Counting the levels of a Coulomb potential with core polarization

In the continuum in three dimensions, H = −½∇² + V(r) in atomic units, with V(r) = −1/r − 0.5/(r² + 1)². For E = −0.006, −0.01 and −0.024, limit the number N(ℓ) of levels below E with angular momentum ℓ, and the total Σ(2ℓ + 1)N(ℓ).

Limits and their constants are rounded outwards to the digits shown (lower ones down, upper ones up), before being turned into whole counts; bounds on q may have an extra margin. The tables' limits and the percentages come from the printed numbers.

In t = ln r, N(ℓ) counts the levels of −d²/dt² − q below −λ², where λ = ℓ + ½ and q = r²(E − V)/0.5. At E = −0.006, q = 2r − 0.012r² + r²/(1 + r²)², which peaks at r ≈ 83 and vanishes at 167. As q ≤ 83.34 ≤ 9.5², only ℓ ≤ 8 can count (Hardy). Each nodal interval needs its own share of ∫q₊^p dt, where q₊ = max(q, 0) (Bargmann for p = 1, otherwise Glaser–Martin–Grosse–Thirring):
∫q₊ dt ≈ 167.17, times 1/2, gives N ≤ 83.59/λ
∫q₊² dt ≈ 9262.3, times 3/16, gives N ≤ 1737/λ³
∫q₊⁴ dt ≈ 4.4093×10⁷, times 945/8192, gives N ≤ 5087000/λ⁷
∫√q₊ dt ≈ 28.871, times 2/π, gives N ≤ 18.38, as V is monotonic (Calogero–Cohn)
Solvable wells in t, with y ∝ r^b, give both limits. Morse's c + A(2y − y²) has ⌈(√A − √(λ² − c))/|b| − ½⌉ levels. A negative count means none. Interval arithmetic proves:
(a) Aimed at ℓ = 0, y = r/83 allows q ≥ 83(2y − y²), so N ≥ ⌈8.610 − λ⌉.
(b) Aimed at ℓ = 6, y = r/83 allows q ≤ 2.4 + 81(2y − y²), so N ≤ ⌈8.500 − √(λ² − 2.4)⌉ for λ² > 2.4.
(c) Aimed at ℓ = 0, y = r/90 allows q ≤ 0.23 + 91(2y − y²), so N ≤ ⌈9.040 − √(λ² − 0.23)⌉.
The table has the three integral limits that depend on λ, which are to be rounded down, and the lettered ones, which are to be rounded up. Then come the range that all the limits prove, Calogero and Cohn's included, and the true N from a validated node count.
ℓ | p=1 | p=2 | p=4 | (a) | (b) | (c) | proved | N
0 | 167.2 | 13900 | 652000000 | 8.11 | none | 8.90 | 9 | 9
1 | 55.8 | 515 | 298000 | 7.11 | none | 7.62 | 8 | 8
2 | 33.5 | 112 | 8340 | 6.11 | 6.54 | 6.59 | 7 | 7
3 | 23.9 | 40.6 | 791 | 5.11 | 5.37 | 5.58 | 6 | 6
4 | 18.6 | 19.1 | 137 | 4.11 | 4.28 | 4.57 | 5 | 5
5 | 15.2 | 10.5 | 33.5 | 3.11 | 3.23 | 3.57 | 4 | 4
6 | 12.9 | 6.33 | 10.4 | 2.11 | 2.19 | 2.56 | 3 | 3
7 | 11.2 | 4.12 | 3.82 | 1.11 | 1.17 | 1.56 | 2 | 2
8 | 9.84 | 2.83 | 1.59 | 0.11 | 0.15 | 0.56 | 1 | 1
The total is exactly 9 + 24 + 35 + 42 + 45 + 44 + 39 + 30 + 17 = 285. For ℓ ≤ 8, Bargmann alone allows 1459, and all the integrals 700. Numerically, as λ rises from ½, N drops at λ ≈ 0.71, 1.66, 2.63, 3.63, 4.63, 5.63, 6.63, 7.63 and 8.63. These have Σλ ≈ 41.78 and Σλ³ ≈ 1727, which are 50% and 99% of their Lieb–Thirring limits, 83.59 and 1737.

At E = −0.01, q = 2r − 0.02r² + r²/(1 + r²)², which peaks at r ≈ 50 and vanishes at 100. As q ≤ 50.01 ≤ 7.5², only ℓ ≤ 6 can count. The integrals are about 100.50, 3336.4, 5715000 and 22.407, so N ≤ 50.25/λ, 625.6/λ³, 659300/λ⁷ and 14.27.
(a) Aimed at ℓ = 0, y = r/50 allows q ≥ 50(2y − y²), so N ≥ ⌈6.571 − λ⌉.
(b) Aimed at ℓ = 4, y = r/50 allows q ≤ 0.26 + 50(2y − y²), so N ≤ ⌈6.572 − √(λ² − 0.26)⌉ for λ² > 0.26.
(c) Aimed at ℓ = 0, y = r/54 allows q ≤ 0.19 + 56(2y − y²), so N ≤ ⌈6.984 − √(λ² − 0.19)⌉.
ℓ | p=1 | p=2 | p=4 | (a) | (b) | (c) | proved | N
0 | 100.5 | 5010 | 84400000 | 6.07 | none | 6.74 | 7 | 7
1 | 33.5 | 186 | 38600 | 5.07 | 5.17 | 5.55 | 6 | 6
2 | 20.1 | 40.1 | 1090 | 4.07 | 4.13 | 4.53 | 5 | 5
3 | 14.4 | 14.6 | 103 | 3.07 | 3.11 | 3.52 | 4 | 4
4 | 11.2 | 6.87 | 17.7 | 2.07 | 2.11 | 2.51 | 3 | 3
5 | 9.14 | 3.77 | 4.34 | 1.07 | 1.10 | 1.51 | 2 | 2
6 | 7.74 | 2.28 | 1.35 | 0.07 | 0.10 | 0.50 | 1 | 1
The total is exactly 7 + 18 + 25 + 28 + 27 + 22 + 13 = 140.

At E = −0.024, q = 2r − 0.048r² + r²/(1 + r²)², which peaks at r ≈ 21 and vanishes at 41.7. As q ≤ 20.84 ≤ 5.5², only ℓ ≤ 4 can count. The integrals are about 42.166, 581.52, 172508.76 and 14.533, so N ≤ 21.09/λ, 109.1/λ³, 19900/λ⁷ and 9.26.
(a) Aimed at ℓ = 3, y = r/21 allows q ≥ −1.21 + 22(2y − y²), so N ≥ ⌈4.190 − √(λ² + 1.21)⌉.
(b) Aimed at ℓ = 0, y = r/19 allows q ≥ 19(2y − y²), so N ≥ ⌈3.858 − λ⌉.
(c) Aimed at ℓ = 3, y = r/21 allows q ≤ 0.86 + 20(2y − y²), so N ≤ ⌈3.973 − √(λ² − 0.86)⌉ for λ² > 0.86.
(d) Aimed at ℓ = 0, y = r/23 allows q ≤ 0.1 + 25(2y − y²), so N ≤ ⌈4.500 − √(λ² − 0.1)⌉.
ℓ | p=1 | p=2 | p=4 | (a) | (b) | (c) | (d) | proved | N
0 | 42.2 | 873 | 2550000 | 2.98 | 3.35 | none | 4.12 | 4–5 | 4
1 | 14.1 | 32.4 | 1170 | 2.32 | 2.35 | 2.80 | 3.04 | 3 | 3
2 | 8.44 | 6.99 | 32.7 | 1.45 | 1.35 | 1.66 | 2.03 | 2 | 2
3 | 6.03 | 2.55 | 3.10 | 0.52 | 0.35 | 0.60 | 1.02 | 1 | 1
4 | 4.69 | 1.20 | 0.54 | −0.45 | −0.65 | −0.43 | 0.02 | 0 | 0
The total, 30, is bracketed by 4 + 9 + 10 + 7 = 30 and 5 + 9 + 10 + 7 = 31.